Which occupied and virtual blocks of T1 and T2 matter: 7 electrons in 6 orbitals of CN at 1.00 Å

CN, with its nuclei 1.00 Å apart along z. We keep 7 electrons in 6 localized ROHF/cc-pVDZ orbitals of the doublet, and freeze the other 6. Filled in the mean field: 1 = sp(N), 2 = πx(C–N), 3 = πy(C–N). Half filled: 4 = sp(C). Empty: 5 = πx*(C–N), 6 = πy*(C–N).

H = Σ h_pq E_pq + ½ Σ (pq|rs)(E_pq E_rs − δ_qr E_ps), where E_pq = a_p†a_q + b_p†b_q, and a and b annihilate up and down electrons. Our bounds are for this finite model, defined by these rounded integrals, with h_pq = h_qp, (pq|rs) = (qp|rs) = (rs|pq) and all others zero. All energies are in millihartree.
h11 = −3606, h22 = −3581, h33 = −3581, h44 = −3027, h55 = −3065, h66 = −3065, h14 = −85, h25 = 279, h36 = 279
(11|11) = 747, (11|22) = 503, (11|33) = 503, (11|44) = 317, (11|55) = 521, (11|66) = 521, (22|22) = 577, (22|33) = 528, (22|44) = 448, (22|55) = 560, (22|66) = 519, (33|33) = 577, (33|44) = 448, (33|55) = 519, (33|66) = 560, (44|44) = 679, (44|55) = 488, (44|66) = 488, (55|55) = 579, (55|66) = 534, (66|66) = 579
(12|12) = 34, (13|13) = 34, (14|14) = 18, (15|15) = 58, (16|16) = 58, (23|23) = 25, (24|24) = 24, (25|25) = 149, (26|26) = 15, (34|34) = 24, (35|35) = 15, (36|36) = 149, (45|45) = 48, (46|46) = 48, (56|56) = 23
(11|14) = 66, (11|25) = −155, (11|36) = −155, (22|14) = 14, (22|25) = −37, (22|36) = −32, (33|14) = 14, (33|25) = −32, (33|36) = −37, (44|14) = −45, (44|25) = 109, (44|36) = 109, (55|14) = 9, (55|25) = −27, (55|36) = −25, (66|14) = 9, (66|25) = −25, (66|36) = −27
(12|15) = −36, (12|24) = −4, (12|45) = −8, (13|16) = −36, (13|34) = −4, (13|46) = −8, (14|25) = −38, (14|36) = −38, (15|24) = −11, (15|45) = −15, (16|34) = −11, (16|46) = −15, (23|26) = −2, (23|35) = −2, (23|56) = 20, (24|45) = 30, (25|36) = 118, (26|35) = 15, (26|56) = −1, (34|46) = 30, (35|56) = −1

We want the energy E of the lowest doublet to within 5, using only some blocks of the three-index conditions. A block takes each factor from one class of the mean field's orbitals: occupied (o), {1,2,3}; singly occupied (s), {4}; virtual (v), {5,6}. The variational 2-RDM (two-electron reduced density matrix) lower bound, or bootstrap, is a semidefinite program. Its unknowns are the one- and two-body moments (expectation values), and it minimizes ⟨H⟩ under conditions that the true state meets. The moments that it finds, the minimizer, need not be those of any state. They can be taken real, and averaged over spin rotations and the changes of orbitals' signs that leave H unchanged. For an open shell, averaging over rotations makes the program smaller but the bound weaker. We start with the sum rules ⟨N⟩ = 7, ⟨E_pq N⟩ = 7⟨E_pq⟩ and ⟨S²⟩ = ¾, and with ⟨O†O⟩ ≥ 0 for every O that removes two electrons (the P condition), adds two (Q) or moves one (G). At each step we try further conditions, shortlist them, and from that list keep the cheapest that meets the target, or else the cheapest that gains at least three quarters as much as the best. A new block can be a matrix of its own, or share one with other blocks, which adds the entries between them. If it joins the last matrix that we kept, we count only the rise in cost.

For orbital 1, say, α1 = a1†a1, β1 = b1†b1, α1′ = 1 − α1, n1 = E11, m1 = 2 − n1, q1 = n1 − 1, S1 is its spin, and z1, s1 and d1 project on zero, single and double occupation. A configuration lists the number of electrons in each orbital. The upper bound comes from a truncated configuration-interaction (CI) trial state, here CISD (up to two electrons moved from 222100), at −14427.21. Its main configurations, with their weights rounded down, are 222100 93.3%, 211111 1.4%, 202120 1.0%, 220102 1.0%, 122200 0.92%, 212110 0.59%. We build several such states with the help of full CI, which is affordable here, and pick one with a small error. Full CI also guides the search, by showing how much is left to gain. Numbers are computed in floating point unless they are called proved. Proved bounds are rounded outwards. Unproved energies and gains can be off by 1 in their last digit, as we round them so that they add up. Working uses the printed numbers, an expectation value given without working uses the unrounded moments, and a 0 may be a small number rounded.

Step 1. P, Q and G give −14445.31, which leaves a gap of 18.10. We show a few of the moments, rounded, in units of 10⁻³. We mostly pick ones that differ a lot from the trial state's, or that a test below depends on.
moment | meaning | trial state | minimizer
d5 | πx*(C–N) doubly occupied | 12 | 28
q4 | excess electrons in sp(C) | 15 | 55
s4 | sp(C) singly occupied | 984 | 944
m3n6 | holes in πy(C–N) times electrons in πy*(C–N) | 65 | 101
n5n6 | electrons in πx*(C–N) times electrons in πy*(C–N) | 14 | 56
S2·S5 | spin correlation of πx(C–N) and πx*(C–N) | −10 | −13
E52E63 | electrons from πx(C–N) to πx*(C–N) and from πy(C–N) to πy*(C–N) | −220 | −271
Against the trial state, the minimizer changes the terms of H that move no electrons by +28.9. Among the others, it saves most on moving two electrons from πx(C–N) and πy(C–N) to πx*(C–N) and πy*(C–N) (−10.5), then an electron from πx(C–N) to πx*(C–N) (−8.1), then an electron from πy(C–N) to πy*(C–N) (−8.1).

To find the numbered tests, we scan thousands of simple three-index inequalities at the minimizer, and pick a few that it breaks, favouring short ones with a large estimated gain.

Erdahl's T2 condition is ⟨O†O + OO†⟩ ≥ 0 for any sum O of products of a creator followed by two annihilators. The three-body terms cancel.
(1) This tests the spins and occupations of πy(C–N), πx*(C–N) and πy*(C–N) with the T2 operators u = E53a6, v = E56a3 and w = E65a3, writing (u,v) for ⟨u†v + vu†⟩.
(u,u) = ⟨n6 + ½ m3n5 − ½ m3n6 − ½ n5n6 − 2 S3·S5⟩ = 64 + ½(31) − ½(101) − ½(56) − 2(5) = −9, which is already impossible
(v,v) = ⟨n6 + ½ m3n5 − ½ m3n6 − ½ n5n6 − 2 S5·S6⟩ = 64 + ½(31) − ½(101) − ½(56) − 2(−3) = 7
(w,w) = ⟨n5 − ½ m3n5 + ½ m3n6 − ½ n5n6 − 2 S5·S6⟩ = 64 − ½(31) + ½(101) − ½(56) − 2(−3) = 77
(u,v) = ⟨−½ n6 − ¼ m3n5 + ¼ m3n6 + ¼ n5n6 + S3·S5 − S3·S6 + S5·S6⟩ = −½(64) − ¼(31) + ¼(101) + ¼(56) + 5 − (−13) + (−3) = 14.5
(u,w) = ⟨−½ E65²⟩ = −½(21) = −10.5
(v,w) = ⟨E65²⟩ = 21
For O = 4u − 2v + w, (O,O) = 16(−9) + 4(7) + 77 − 16(14.5) + 8(−10.5) − 4(21) = −439, which is impossible. The trial state gives 254.

(2) This tests the amplitude for moving an electron from πx(C–N) to πx*(C–N) with the T2 operators u = b5†a2a5, v = b6†a2a6 and w = b4†a4a5.
(u,u) = ⟨α2α5β5′ + α2′α5′β5⟩ = ⟨½ n5 − d5 + ⅔ S2·S5⟩ = ½(64) − 28 + ⅔(−13) ≈ −4.7, which is already impossible
(v,v) = ⟨α2α6β6′ + α2′α6′β6⟩ = ⟨½ n6 − d6 + ⅔ S2·S6⟩ = ½(64) − 28 + ⅔(5) ≈ 7.3
(w,w) = ⟨α4β4′α5 + α4′β4α5′⟩ = ⟨½ s4 + ⅔ S4·S5⟩ = ½(944) + ⅔(−2) ≈ 471
(u,v) = ⟨−a5†b6†b5a6⟩ = ⟨⅔ S5·S6⟩ = ⅔(−3) = −2
(u,w) = ⟨−a4†b5†b4a2⟩ = ⟨−⅙ E52 − ⅙ E52q4 − ⅓ E42E54⟩ = −⅙(−19) − ⅙(−19) − ⅓(−125) = 48
(v,w) = 0
For O = 14u + 3v − w, (O,O) = 196(−4.7) + 9(7.3) + 471 + 84(−2) − 28(48) − 6(0) = −1896.5, which is impossible. The trial state gives 419.

T1 is like T2, but for products of three annihilators.
A condition's cost is its number of Lagrange multipliers: one for an equation or inequality, and r(r + 1)/2 for each spin block with r rows, which makes 2034 for P, Q and G. Its least eigenvalue is that of its matrix at the current minimizer, in the moments' units, with a row for each distinct product of operators. Its gain is the rise in the bound when we add it and solve again.
condition | cost | least eigenvalue | gain
T1 on ooo | 37 | 918 | 0.00
T1 on oos | 51 | 489 | 0.00
T1 on oov | 192 | −10 | 3.47
T1 on oss | 6 | 42 | 0.00
T1 on osv | 99 | −4.9 | 0.63
T1 on ovv | 84 | 8.1 | 0.00
T1 on ssv | 3 | −4.4 | 0.37
T1 on svv | 11 | 447 | 0.00
T1 on vvv | 3 | 960 | 0.00
T2 on o†oo | 423 | 8.5 | 0.00
T2 on o†os | 216 | 8.9 | 0.00
T2 on o†ov | 837 | 2.6 | 0.00
T2 on o†ss | 6 | 3.0 | 0.00
T2 on o†sv | 99 | 437 | 0.00
T2 on o†vv | 84 | 941 | 0.00
T2 on s†oo | 51 | 439 | 0.00
T2 on s†os | 27 | 466 | 0.00
T2 on s†ov | 99 | 2.5 | 0.00
T2 on s†ss | 1 | 527 | 0.00
T2 on s†sv | 13 | 470 | 0.00
T2 on s†vv | 11 | 512 | 0.00
T2 on v†oo | 192 | 922 | 0.00
T2 on v†os | 99 | 495 | 0.00
T2 on v†ov | 378 | −9.4 | 3.12
T2 on v†ss | 3 | 61 | 0.00
T2 on v†sv | 46 | 0.73 | 0.00
T2 on v†vv | 39 | 2.1 | 0.00
We keep T1 on oov, and the gap falls to 14.63.

Step 2. The unit is now 10⁻⁴.
moment | meaning | trial state | minimizer
d6 | πy*(C–N) doubly occupied | 123 | 240
m1 | holes in sp(N) | 219 | 384
m3n6 | holes in πy(C–N) times electrons in πy*(C–N) | 647 | 959
n5n6 | electrons in πx*(C–N) times electrons in πy*(C–N) | 143 | 449
E52E63 | electrons from πx(C–N) to πx*(C–N) and from πy(C–N) to πy*(C–N) | −2198 | −2734

(3) This tests the amplitude for moving an electron from πy(C–N) to πy*(C–N) with the T2 operators u = b6†a3a6, v = b5†a3a5 and w = b4†a4a6.
(u,u) = ⟨α3α6β6′ + α3′α6′β6⟩ = ⟨½ n6 − d6 + ⅔ S3·S6⟩ = ½(645) − 240 + ⅔(−118) ≈ 3.8
(v,v) = ⟨α3α5β5′ + α3′α5′β5⟩ = ⟨½ n5 − d5 + ⅔ S3·S5⟩ = ½(645) − 240 + ⅔(64) ≈ 125
(w,w) = ⟨α4β4′α6 + α4′β4α6′⟩ = ⟨½ s4 + ⅔ S4·S6⟩ = ½(9706) + ⅔(−18) = 4841
(u,v) = ⟨−a5†b6†b5a6⟩ = ⟨⅔ S5·S6⟩ = ⅔(−96) = −64
(u,w) = ⟨−a4†b6†b4a3⟩ = ⟨−⅙ E63 − ⅙ E63q4 − ⅓ E43E64⟩ = −⅙(−125) − ⅙(−126) − ⅓(−1422) ≈ 516
(v,w) = 0
For O = 10u + 4v − w, (O,O) = 100(3.8) + 16(125) + 4841 + 80(−64) − 20(516) − 8(0) = −8219, which is impossible. The trial state gives 3084.

(4) This tests the amplitude for moving an electron from πy(C–N) to πy*(C–N) with the T1 operators u = a3b4a6, v = a3b3a4 and w = a4a6b6.
(u,u) = ⟨α3β4α6 + α3′β4′α6′⟩ = ⟨¼ m3 + ¼ n6 − ¼ m3q4 − ¼ m3n6 + ¼ q4n6 − ⅓ S3·S4 + ⅓ S3·S6 − ⅓ S4·S6⟩ = 21
(v,v) = ⟨α3β3α4 + α3′β3′α4′⟩ = ⟨½ − ½ m3 + ½ q4 + z3 − ½ m3q4⟩ = 5013
(w,w) = ⟨α4α6β6 + α4′α6′β6′⟩ = ⟨½ − ½ q4 − ½ n6 + d6 + ½ q4n6⟩ = 4752
(u,v) = ⟨a6†b4†b3a4⟩ = ⟨⅙ E63 + ⅙ E63q4 + ⅓ E43E64⟩ = −516
(u,w) = ⟨−a4†b6†b4a3⟩ = ⟨−⅙ E63 − ⅙ E63q4 − ⅓ E43E64⟩ = 516
(v,w) = ⟨a6†b6†b3a3⟩ = ⟨½ E63²⟩ = −1096
For O = 12u + v − w, (O,O) = 144(21) + 5013 + 4752 + 24(−516) − 24(516) − 2(−1096) = −9787, which is impossible. The trial state gives 3081.

From here on we list a block on its own only if its least eigenvalue is negative, and among the six lowest for single blocks. We try only a few shared matrices: up to five that add a block to the last matrix that we kept and, from step 3, up to two that pair new blocks of the other type, T1 or T2. Where there are more to choose from, we compare their least eigenvalues, and favour low ones. We solve with 31 conditions, and list 7.
condition | cost | least eigenvalue | gain
T1 on ssv | 3 | −18 | 0.08
T2 on v†ov | 378 | −43 | 0.61
T1 on oov and oss in one matrix | 60 | −2.3 | 0.06
T1 on oov and osv in one matrix | 351 | −27 | 0.82
T1 on oov and ssv in one matrix | 39 | −19 | 0.08
T1 on oov and svv in one matrix | 89 | −3.4 | 0.02
T1 on oov and vvv in one matrix | 39 | −13 | 0.35
We keep T1 on oov and osv in one matrix, and the gap falls to 13.81.

Step 3.
moment | meaning | trial state | minimizer
d5 | πx*(C–N) doubly occupied | 123 | 223
m2n5 | holes in πx(C–N) times electrons in πx*(C–N) | 647 | 948
n5n6 | electrons in πx*(C–N) times electrons in πy*(C–N) | 143 | 413
S5·S6 | spin correlation of πx*(C–N) and πy*(C–N) | −43 | −106
E52E63 | electrons from πx(C–N) to πx*(C–N) and from πy(C–N) to πy*(C–N) | −2198 | −2699

(5) This tests the amplitude for moving an electron from πx(C–N) to πx*(C–N) with the T2 operators u = b5†a2a5, v = b6†a2a6 and w = b4†a4a5.
(u,u) = ⟨α2α5β5′ + α2′α5′β5⟩ = ⟨½ n5 − d5 + ⅔ S2·S5⟩ = ½(640) − 223 + ⅔(−118) ≈ 18.3
(v,v) = ⟨α2α6β6′ + α2′α6′β6⟩ = ⟨½ n6 − d6 + ⅔ S2·S6⟩ = ½(640) − 223 + ⅔(62) ≈ 138
(w,w) = ⟨α4β4′α5 + α4′β4α5′⟩ = ⟨½ s4 + ⅔ S4·S5⟩ = ½(9757) + ⅔(−18) = 4866.5
(u,v) = ⟨−a5†b6†b5a6⟩ = ⟨⅔ S5·S6⟩ = ⅔(−106) ≈ −71
(u,w) = ⟨−a4†b5†b4a2⟩ = ⟨−⅙ E52 − ⅙ E52q4 − ⅓ E42E54⟩ = −⅙(−109) − ⅙(−112) − ⅓(−1411) ≈ 507
(v,w) = 0
For O = 9u + 4v − w, (O,O) = 81(18.3) + 16(138) + 4866.5 + 72(−71) − 18(507) − 8(0) ≈ −5681, which is impossible. The trial state gives 3023.

(6) This tests the amplitude for moving an electron from πx(C–N) to πx*(C–N) with the T1 operators u = a2b4a5, v = a2b2a4 and w = a4a5b5.
(u,u) = ⟨α2β4α5 + α2′β4′α5′⟩ = ⟨¼ m2 + ¼ n5 − ¼ m2q4 − ¼ m2n5 + ¼ q4n5 − ⅓ S2·S4 + ⅓ S2·S5 − ⅓ S4·S5⟩ = 25
(v,v) = ⟨α2β2α4 + α2′β2′α4′⟩ = ⟨½ − ½ m2 + ½ q4 + z2 − ½ m2q4⟩ = 5000
(w,w) = ⟨α4α5β5 + α4′α5′β5′⟩ = ⟨½ − ½ q4 − ½ n5 + d5 + ½ q4n5⟩ = 4770
(u,v) = ⟨a5†b4†b2a4⟩ = ⟨⅙ E52 + ⅙ E52q4 + ⅓ E42E54⟩ = −507
(u,w) = ⟨−a4†b5†b4a2⟩ = ⟨−⅙ E52 − ⅙ E52q4 − ⅓ E42E54⟩ = 507
(v,w) = ⟨a5†b5†b2a2⟩ = ⟨½ E52²⟩ = −1121
For O = 13u + v − w, (O,O) = 169(25) + 5000 + 4770 + 26(−507) − 26(507) − 2(−1121) = −10127, which is impossible. The trial state gives 3061.

We solve with 32 conditions, and list 11.
condition | cost | least eigenvalue | gain
T1 on ssv | 3 | −12 | 0.02
T2 on o†ov | 837 | −3.6 | 0.01
T2 on o†ss | 6 | −3.8 | 0.00
T2 on v†ov | 378 | −29 | 0.30
T1 on oov, osv and oos in one matrix | 357 | −56 | 1.64
T1 on oov, osv and ovv in one matrix | 480 | −1.6 | 0.02
T1 on oov, osv and ssv in one matrix | 63 | −42 | 0.23
T1 on oov, osv and svv in one matrix | 143 | −62 | 1.71
T1 on oov, osv and vvv in one matrix | 63 | −17 | 0.40
T2 on s†sv and v†ov in one matrix | 511 | −68 | 1.55
T2 on o†vv and v†ov in one matrix | 786 | −34 | 0.39
We keep T1 on oov, osv and svv in one matrix, and the gap falls to 12.10.

Step 4.
moment | meaning | trial state | minimizer
d5 | πx*(C–N) doubly occupied | 123 | 242
m1 | holes in sp(N) | 219 | 413
m3n6 | holes in πy(C–N) times electrons in πy*(C–N) | 647 | 885
E43E64 | electrons from πy(C–N) to sp(C) and from sp(C) to πy*(C–N) | −962 | −1320
E52E63 | electrons from πx(C–N) to πx*(C–N) and from πy(C–N) to πy*(C–N) | −2198 | −2596
Against the trial state, the minimizer changes the terms of H that move no electrons by +23.1. Among the others, it saves most on moving two electrons from πx(C–N) and πy(C–N) to πx*(C–N) and πy*(C–N) (−9.5), then an electron from πx(C–N) to πx*(C–N) (−6.4), then an electron from πy(C–N) to πy*(C–N) (−6.4).

(7) This tests the amplitude for moving an electron from πy(C–N) to πy*(C–N) with the T2 operators u = a4†a3a6, v = b4†a3b3 and w = b4†a6b6.
(u,u) = ⟨α3α4′α6 + α3′α4α6′⟩ = ⟨¼ m3 + ¼ n6 + ¼ m3q4 − ¼ m3n6 − ¼ q4n6 − ⅓ S3·S4 + ⅓ S3·S6 − ⅓ S4·S6⟩ = 37
(v,v) = ⟨α3β3β4′ + α3′β3′β4⟩ = ⟨½ − ½ m3 − ½ q4 + z3 + ½ m3q4⟩ = 4766
(w,w) = ⟨β4′α6β6 + β4α6′β6′⟩ = ⟨½ + ½ q4 − ½ n6 + d6 − ½ q4n6⟩ = 5012
(u,v) = ⟨a6†b4†b3a4⟩ = ⟨⅙ E63 + ⅙ E63q4 + ⅓ E43E64⟩ = −482
(u,w) = ⟨−a4†b6†b4a3⟩ = ⟨−⅙ E63 − ⅙ E63q4 − ⅓ E43E64⟩ = 482
(v,w) = ⟨a6†b6†b3a3⟩ = ⟨½ E63²⟩ = −1050
For O = 13u + v − w, (O,O) = 169(37) + 4766 + 5012 + 26(−482) − 26(482) − 2(−1050) = −6933, which is impossible. The trial state gives 3630.

We solve with 31 conditions, and list 10.
condition | cost | least eigenvalue | gain
T1 on ovv | 84 | −21 | 0.01
T2 on o†ov | 837 | −3.9 | 0.01
T2 on v†ov | 378 | −42 | 0.06
T1 on oov, osv, svv and oos in one matrix | 396 | −47 | 1.72
T1 on oov, osv, svv and oss in one matrix | 108 | −14 | 0.20
T1 on oov, osv, svv and ovv in one matrix | 531 | −29 | 0.33
T1 on oov, osv, svv and ssv in one matrix | 71 | −9.3 | 0.08
T1 on oov, osv, svv and vvv in one matrix | 71 | −18 | 0.49
T2 on s†sv and v†ov in one matrix | 511 | −59 | 0.51
T2 on o†oo and v†ov in one matrix | 1557 | −53 | 0.06
We keep T1 on oov, osv, svv and oos in one matrix, and the gap falls to 10.38.

Step 5.
moment | meaning | trial state | minimizer
d6 | πy*(C–N) doubly occupied | 123 | 229
m1 | holes in sp(N) | 219 | 463
q4 | excess electrons in sp(C) | 148 | 267
S3·S6 | spin correlation of πy(C–N) and πy*(C–N) | −98 | −128
E52E63 | electrons from πx(C–N) to πx*(C–N) and from πy(C–N) to πy*(C–N) | −2198 | −2544

(8) This tests the amplitude for moving an electron from πy(C–N) to πy*(C–N) with the T2 operators u = b6†a3a6, v = b2†a2a3 and w = b4†a4a6.
(u,u) = ⟨α3α6β6′ + α3′α6′β6⟩ = ⟨½ n6 − d6 + ⅔ S3·S6⟩ = ½(621) − 229 + ⅔(−128) ≈ −3.8, which is already impossible
(v,v) = ⟨α2β2′α3 + α2′β2α3′⟩ = ⟨½ m2 − z2 + ⅔ S2·S3⟩ = ½(523) − 133 + ⅔(−64) ≈ 86
(w,w) = ⟨α4β4′α6 + α4′β4α6′⟩ = ⟨½ s4 + ⅔ S4·S6⟩ = ½(9723) + ⅔(−31) ≈ 4841
(u,v) = ⟨a2†b6†b2a6⟩ = ⟨−⅔ S2·S6⟩ = −⅔(66) = −44
(u,w) = ⟨−a4†b6†b4a3⟩ = ⟨−⅙ E63 − ⅙ E63q4 − ⅓ E43E64⟩ = −⅙(−158) − ⅙(−155) − ⅓(−1004) ≈ 387
(v,w) = 0
For O = 13u + 4v − w, (O,O) = 169(−3.8) + 16(86) + 4841 + 104(−44) − 26(387) − 8(0) ≈ −9063, which is impossible. The trial state gives 4038.

We solve with 30 conditions, and list 10.
condition | cost | least eigenvalue | gain
T1 on ovv | 84 | −28 | 0.06
T2 on o†ov | 837 | −5.3 | 0.01
T2 on v†ov | 378 | −41 | 0.07
T1 on oov, osv, svv, oos and ooo in one matrix | 397 | −2.5 | 0.13
T1 on oov, osv, svv, oos and oss in one matrix | 135 | −37 | 0.31
T1 on oov, osv, svv, oos and ovv in one matrix | 648 | −47 | 0.93
T1 on oov, osv, svv, oos and ssv in one matrix | 89 | −16 | 0.13
T1 on oov, osv, svv, oos and vvv in one matrix | 89 | −17 | 0.47
T2 on o†oo and v†ov in one matrix | 1557 | −54 | 0.10
T2 on o†ov and v†vv in one matrix | 1200 | −49 | 0.08
We keep T1 on oov, osv, svv, oos and ovv in one matrix, and the gap falls to 9.45.

Step 6.
moment | meaning | trial state | minimizer
m1 | holes in sp(N) | 219 | 372
n5 | electrons in πx*(C–N) | 478 | 609
m2n5 | holes in πx(C–N) times electrons in πx*(C–N) | 647 | 855
E51² | a pair from sp(N) to πx*(C–N) | −734 | −1220
E52E63 | electrons from πx(C–N) to πx*(C–N) and from πy(C–N) to πy*(C–N) | −2198 | −2523

(9) This tests the amplitude for moving a pair from sp(N) to πx*(C–N) with the T1 operators u = a2a5b5, v = a2a4b4 and w = a1b1a2.
(u,u) = ⟨α2α5β5 + α2′α5′β5′⟩ = ⟨½ m2 + d5 − ½ m2n5⟩ = ½(526) + 191 − ½(855) = 26.5
(v,v) = ⟨α2α4β4 + α2′α4′β4′⟩ = ⟨½ + ½ q4 − ½ s4 − ½ m2q4⟩ = 5000 + ½(205) − ½(9788) − ½(17) = 200
(w,w) = ⟨α1β1α2 + α1′β1′α2′⟩ = ⟨1 − m1 − ½ m2 + z1 + ½ m1m2⟩ = 10000 − 372 − ½(526) + 85 + ½(127) = 9513.5
(u,v) = ⟨a5†b5†b4a4⟩ = ⟨½ E54²⟩ = ½(−117) = −58.5
(u,w) = ⟨a5†b5†b1a1⟩ = ⟨½ E51²⟩ = ½(−1220) = −610
(v,w) = ⟨a4†b4†b1a1⟩ = ⟨½ E41²⟩ = ½(9) = 4.5
For O = 17u + 4v + w, (O,O) = 289(26.5) + 16(200) + 9513.5 + 136(−58.5) + 34(−610) + 8(4.5) = −8288, which is impossible. The trial state gives 2895.

We solve with 28 conditions, and list 7.
condition | cost | least eigenvalue | gain
T2 on v†ov | 378 | −4.8 | 0.01
T1 on oov, osv, svv, oos, ovv and ooo in one matrix | 496 | −45 | 0.98
T1 on oov, osv, svv, oos, ovv and oss in one matrix | 171 | −21 | 0.13
T1 on oov, osv, svv, oos, ovv and ssv in one matrix | 113 | −15 | 0.15
T1 on oov, osv, svv, oos, ovv and vvv in one matrix | 113 | −14 | 0.44
T2 on o†ss and v†os in one matrix | 141 | −15 | 0.03
T2 on o†ov and o†sv in one matrix | 1476 | −12 | 0.13
We keep T1 on oov, osv, svv, oos, ovv and ooo in one matrix, and the gap falls to 8.47.

Step 7.
moment | meaning | trial state | minimizer
m1 | holes in sp(N) | 219 | 361
q4 | excess electrons in sp(C) | 148 | 275
q4n5 | excess electrons in sp(C) times electrons in πx*(C–N) | 25 | −3
E52 | an electron from πx(C–N) to πx*(C–N) | −57 | −133
E52E63 | electrons from πx(C–N) to πx*(C–N) and from πy(C–N) to πy*(C–N) | −2198 | −2412
Against the trial state, the minimizer changes the terms of H that move no electrons by +18.7. Among the others, it saves most on moving two electrons from πx(C–N) and πy(C–N) to πx*(C–N) and πy*(C–N) (−5.4), then an electron from πx(C–N) to πx*(C–N) (−3.8), then an electron from πy(C–N) to πy*(C–N) (−3.8).

(10) This tests the amplitude for moving two electrons from sp(N) and πx(C–N) to sp(C) and πx*(C–N) with the T1 operators u = a4b4a5, v = a1a2b4 and w = b1a2a4.
(u,u) = ⟨α4β4α5 + α4′β4′α5′⟩ = ⟨½ − ½ q4 − ½ s4 + ½ q4n5⟩ = 3
(v,v) = ⟨α1α2β4 + α1′α2′β4′⟩ = ⟨½ − ¼ m1 − ¼ m2 + ½ q4 + ¼ m1m2 − ¼ m1q4 − ¼ m2q4 + ⅓ S1·S2 − ⅓ S1·S4 − ⅓ S2·S4⟩ = 4873
(w,w) = ⟨β1α2α4 + β1′α2′α4′⟩ = ⟨½ − ¼ m1 − ¼ m2 + ½ q4 + ¼ m1m2 − ¼ m1q4 − ¼ m2q4 − ⅓ S1·S2 − ⅓ S1·S4 + ⅓ S2·S4⟩ = 4865
(u,v) = ⟨−a4†a5†a2a1⟩ = ⟨−⅙ E41E52 + ⅙ E51E42⟩ = −182
(u,w) = ⟨a5†b4†b1a2⟩ = ⟨⅓ E41E52 + ⅙ E51E42⟩ = 293
(v,w) = ⟨−a1†b4†b1a4⟩ = ⟨⅔ S1·S4⟩ = −5
For O = 20u + v − w, (O,O) = 400(3) + 4873 + 4865 + 40(−182) − 40(293) − 2(−5) = −8052, which is impossible. The trial state gives 3128.

We solve with 26 conditions, and list 6.
condition | cost | least eigenvalue | gain
T2 on v†ov | 378 | −15 | 0.09
T1 on oov, osv, svv, oos, ovv, ooo and oss in one matrix | 195 | −20 | 0.26
T1 on oov, osv, svv, oos, ovv, ooo and ssv in one matrix | 129 | −31 | 0.19
T1 on oov, osv, svv, oos, ovv, ooo and vvv in one matrix | 129 | −8.2 | 0.25
T2 on o†oo and v†ov in one matrix | 1557 | −21 | 0.23
T2 on o†ov and v†ov in one matrix | 2295 | −16 | 0.10
We keep T1 on oov, osv, svv, oos, ovv, ooo and vvv in one matrix, and the gap falls to 8.22.

We stop here, at our limit of seven steps.

T2′ extends T2 by letting each of its two squares add its own single annihilators, on any of the same orbitals, to O.
These seven additions cost 2355, and fall short of the target. For comparison, P, Q and G would leave 7.76 with all of T1 at a cost of 2695, or 4.05 with all of T2′ at a cost of 30201.

For the member of the multiplet with Sz = S, which S₊ annihilates, instead of the average over rotations, P, Q and G alone would cost 5772 and leave an energy gap of 9.57.

For the conditions that we kept, the Lagrange multipliers write H as a constant plus terms with nonnegative expectation values (a sum-of-squares certificate, too long to print). Rounding them and the trial state, checking in exact arithmetic and rounding the result outwards proves −14435.44 ≤ E ≤ −14427.21.
Evaluating the certificate in the trial state shows where the remaining gap is, rounded so as to add up: 0.35 in P, 1.05 in Q, 4.93 in G and 1.89 in T1 on oov, osv, svv, oos, ovv, ooo and vvv in one matrix. Full CI gives −14430.33, so 3.12 of the gap is the trial state's own error.